An electron around a charged core in a spherical shell: local-energy bounds

In effective atomic units, H = −½∇² − 1/r acts in the 3D continuum region 0.5 < r < 2, with ψ = 0 on both walls. Bound E, the lowest level with ℓ = 0, from both sides. Levels are counted within that sector.

Bounds, including intermediate ones, are rounded outwards (lower ones down, upper ones up). Gaps and shortfalls come from the printed numbers.

Since −1/r ≥ −2, and the lowest level without it is at least 2.193, E ≥ 0.1930. Removing the walls at r = 0.5 and 2 lowers every level, to the Coulomb level n = 1, so E ≥ −1²/(2·1²) = −0.5000. A share 0.48 of the kinetic energy holds −1/r above its level n = 1, −0.5/0.48. The other 0.52 sees the empty cavity, whose lowest level exceeds 2.193, so E ≥ 0.52·2.193 − 0.5/0.48 ≥ 0.09869.

Put r = 0.5 + 1.5x and write the radial function as f(x)/r. On 0 < x < 1,
  Hf = [−(2 + 6x)f″ − 18f]/(9 + 27x).
The boundary conditions are f(0) = 0 and f(1) = 0. If f > 0 inside, E lies between the extremes of the local energy e = Hf/f (Barta). For e to stay finite, f needs f″(0) = 0 and f″(1) = 0.

For f = a₀ + a₁x + a₂x² + a₃x³ + a₄x⁴ that means a₀ = 0, a₂ = 0, a₀ + a₁ + a₂ + a₃ + a₄ = 0 and a₂ + 3a₃ + 6a₄ = 0, so f = x − 2x³ + x⁴ = x(1 − x)(1 + x − x²). Then e = (2 + 18x + 6x²)/(3 + 12x + 6x² − 9x³), which is least at x = 0 and greatest at x = 1, so 2/3 ≤ E ≤ 13/6.

Degree 5 allows:
  f = x(1 − x)(8 + 8x − 12x² + 3x³) = 8x − 20x³ + 15x⁴ − 3x⁵,
  f′ = 8 − 60x² + 60x³ − 15x⁴,
  f″ = −120x + 180x² − 60x³,
  (9 + 27x)·Hf = 96x + 360x² − 600x³ + 90x⁴ + 54x⁵,
  e = (32 + 152x − 48x² − 18x³)/(24 + 96x + 36x² − 99x³ + 27x⁴).
Expand both polynomials in x^j(1 − x)^(4 − j):
j | numerator | denominator | ratio
0 | 32 | 24 | 1.333
1 | 280 | 192 | 1.458
2 | 600 | 468 | 1.282
3 | 470 | 357 | 1.317
4 | 118 | 84 | 1.405
The denominators are positive, so f has no other zero and e is a weighted mean of the ratios. Rows 2 and 1, rounded outwards, prove 1.282 ≤ E ≤ 1.459. Subdivision sharpens that to 1.330 ≤ E ≤ 1.405, with e least near x = 0.58.

Degree 9 does better:
  f = x(1 − x)(33 + 33x − 50x² + 23x³ − 28x⁴ + 30x⁵ − 15x⁶ + 3x⁷) = 33x − 83x³ + 73x⁴ − 51x⁵ + 58x⁶ − 45x⁷ + 18x⁸ − 3x⁹,
  f′ = 33 − 249x² + 292x³ − 255x⁴ + 348x⁵ − 315x⁶ + 144x⁷ − 27x⁸,
  f″ = −498x + 876x² − 1020x³ + 1740x⁴ − 1890x⁵ + 1008x⁶ − 216x⁷,
  (9 + 27x)·Hf = 402x + 1236x² − 1722x³ + 1326x⁴ − 5742x⁵ + 8280x⁶ − 4806x⁷ + 972x⁸ + 54x⁹,
  e = (134 + 546x − 28x² + 414x³ − 1500x⁴ + 1260x⁵ − 342x⁶ − 18x⁷)/(99 + 396x + 147x² − 381x³ + 123x⁴ − 162x⁵ + 225x⁶ − 126x⁷ + 27x⁸).
Expand both polynomials in x^j(1 − x)^(8 − j):
j | numerator | denominator | ratio
0 | 134 | 99 | 1.3535
1 | 1618 | 1188 | 1.3620
2 | 7546 | 5691 | 1.3260
3 | 19216 | 14361 | 1.3381
4 | 28640 | 21213 | 1.3501
5 | 25454 | 18864 | 1.3493
6 | 13376 | 9960 | 1.3430
7 | 3874 | 2871 | 1.3494
8 | 466 | 348 | 1.3391
Rows 2 and 1, rounded outwards, prove 1.3259 ≤ E ≤ 1.3620. Subdivision sharpens that to 1.3390 ≤ E ≤ 1.3547, with e least at x = 1.

The next level in the sector is Δ ≈ 6.53 higher. Polynomials fitted to flatten e about a numerical solution's energy, checked exactly, give:
degree | lower | upper | gap/Δ | seconds
6 | 1.308 | 1.374 | 0.010 | 0.009
8 | 1.339 | 1.350 | 0.0017 | 0.009
10 | 1.3438 | 1.3450 | 1.8e-4 | 0.02
12 | 1.34439 | 1.34452 | 2.0e-5 | 0.02
15 | 1.3444496 | 1.3444541 | 6.9e-7 | 0.03

At E ≈ 1.344 the eigenfunction's series begins x − 2.51x³ + 2.25x⁴ − 2.16x⁵, and f/33 begins x − 2.52x³ + 2.21x⁴ − 1.55x⁵. The printed f of degree 9 has ⟨r⟩ ≈ 1.234, against 1.234 for the eigenfunction (both uncertified). Its bounds are 0.0024 Δ apart, while its mean energy is only 4.0e-8 Δ above E (from unrounded values). The comparison bounds fall short of the best upper bound by 0.18 Δ (potential's minimum), 0.28 Δ (free atom) and 0.19 Δ (shared kinetic energy).

The sector's lowest level of H + g/r is concave in g, with slope ⟨1/r⟩. Local-energy bounds put it above 1.42988 at g = 0.1, above 1.25889 at g = −0.1 and below 1.34446 at g = 0. The two chords give 0.8542 ≤ ⟨1/r⟩ ≤ 0.8557.